An exciton in a square quantum well in a magnetic field

An electron and a hole with m_h/m_e = 1.5 lie between hard walls at z = 0 and 1. With p their relative momentum in the plane and r their distance, H = ½(p + A)² − 0.3∂²/∂z_e² − 0.2∂²/∂z_h² − 1/r, and A = 0.25(−y, x), in effective atomic units. In the continuum, enclose E, the lowest level with L_z = 0 that is even about the midplane, measured from ½π² + 0.25.

Bounds are rounded outwards (lower ones down, upper ones up), with the costs Δ rounded down, and θ and the lowest K up. Percentages come from the printed bounds, and the one after “at most” is rounded up.

With ρ the distance in the plane, 1/r ≤ 1/ρ, and dropping the diamagnetic term gives the two-dimensional level n = 1/2, E ≥ −2 − 0.25, the last term being B(L_z − 1)/2.

Subband n is sin(nπz). The next six pairs of electron and hole subbands of even parity, (2, 2), (1, 3), (3, 1), (2, 4), (3, 3) and (1, 5), cost 3, 16/5, 24/5, 39/5, 8 and 48/5 times ½π² more than the lowest, or at least Δ = 14.8, 15.7, 23.6, 38.4, 39.4 and 47.3. Hydrogen's ground state and the diamagnetic inequality give ⟨1/r⟩ ≤ √(2⟨K⟩) for the whole kinetic energy K. The ratio of that bound to K's excess over the threshold falls as K grows. So in the higher subbands it is greatest at their lowest K, about 20, where it's √40/14.8 ≤ θ = 0.43. So 0.57Δ is left after the attraction. Let V(ρ) be the elements of 1/r from the lowest subband, with V₁ the diagonal one. Keeping that subband alone, the planar well of depth V₁ bounds E from above. Completing a square with each higher subband's remaining cost gives the deeper well W = V₁ + ΣV²/(0.57Δ), which bounds it from below. The table shows three of the V. Its W sums five, unrounded, and charges the rest of the variance to the sixth Δ.
ρ | 1/ρ | V₁ | V to (2, 2) | V to (1, 3) | V to (3, 1) | variance of 1/r | W | 0.69/ρ + 0.48 + 0.03125ρ²
0.04 | 25.0 | 8.02 | 3.2 | −1.7 | −1.7 | 41 | 10.7 | 17.7
0.06 | 16.7 | 6.84 | 2.5 | −1.3 | −1.3 | 20 | 8.28 | 12.0
0.09 | 11.1 | 5.70 | 1.8 | −0.95 | −0.95 | 8.5 | 6.38 | 8.15
0.1 | 10.0 | 5.41 | 1.6 | −0.87 | −0.87 | 6.7 | 5.96 | 7.38
0.2 | 5.00 | 3.63 | 0.73 | −0.40 | −0.40 | 1.1 | 3.73 | 3.93
0.3 | 3.33 | 2.73 | 0.39 | −0.22 | −0.22 | 0.28 | 2.76 | 2.78
0.5 | 2.00 | 1.82 | 0.14 | −0.082 | −0.082 | 0.036 | 1.82 | 1.87
0.8 | 1.25 | 1.20 | 0.048 | −0.028 | −0.028 | 0.0039 | 1.20 | 1.36
1 | 1.00 | 0.971 | 0.027 | −0.015 | −0.015 | 0.0012 | 0.971 | 1.20
2 | 0.500 | 0.496 | 0.0038 | −0.0022 | −0.0022 | 2.5e-5 | 0.496 | 0.950
The last column is proved to exceed W, so E ≥ −0.25 − 0.48 − 0.69²/(2·0.5²) ≥ −1.69. The mean squared separation along z is 1·(1/6 − 1/π²) ≈ 0.0653, so far out V₁ ≈ 1/ρ − 0.0327/ρ³.

Fine staircases put V₁'s level between −1.2806 and −1.2748, so E ≤ −1.2748. All the V² add up to the variance of 1/r in the lowest subband, so W's sum can stop after a few terms, with the remainder charged to the next Δ:
terms | next Δ | lower | gap/binding | seconds
0 | 14.8 | −1.4104 | 11% | 0.4
1 | 15.7 | −1.4041 | 10% | 0.4
2 | 23.6 | −1.3740 | 7.8% | 0.4
3 | 38.4 | −1.3548 | 6.3% | 0.4
5 | 47.3 | −1.3504 | 5.9% | 0.4
So one subband misses at most 6.0% of the binding energy, which is taken at the upper bound. The staircases' own error is 7.7% of the last gap.

The one-subband state has ⟨ρ⟩ ≈ 0.775 and ⟨V₁⟩ ≈ 1.76, and ⟨V²⟩/Δ is 0.25/14.8 ≈ 0.017 for (2, 2), 0.071/15.7 ≈ 0.0045 for (1, 3), 0.071/23.6 ≈ 0.0030 for (3, 1), 0.026/38.4 ≈ 6.8e-4 for (2, 4) and 0.11/39.4 ≈ 0.0028 for (3, 3) (uncertified).

Scaling the width, with each E measured from its own subband:
width | θ | lower | upper | gap/binding
0.3 | 0.13 | −1.7292 | −1.7182 | 0.64%
0.6 | 0.26 | −1.5042 | −1.4741 | 2.0%
0.8 | 0.35 | −1.4122 | −1.3629 | 3.6%
1 | 0.43 | −1.3504 | −1.2748 | 5.9%
1.2 | 0.52 | −1.320 | −1.202 | 9.8%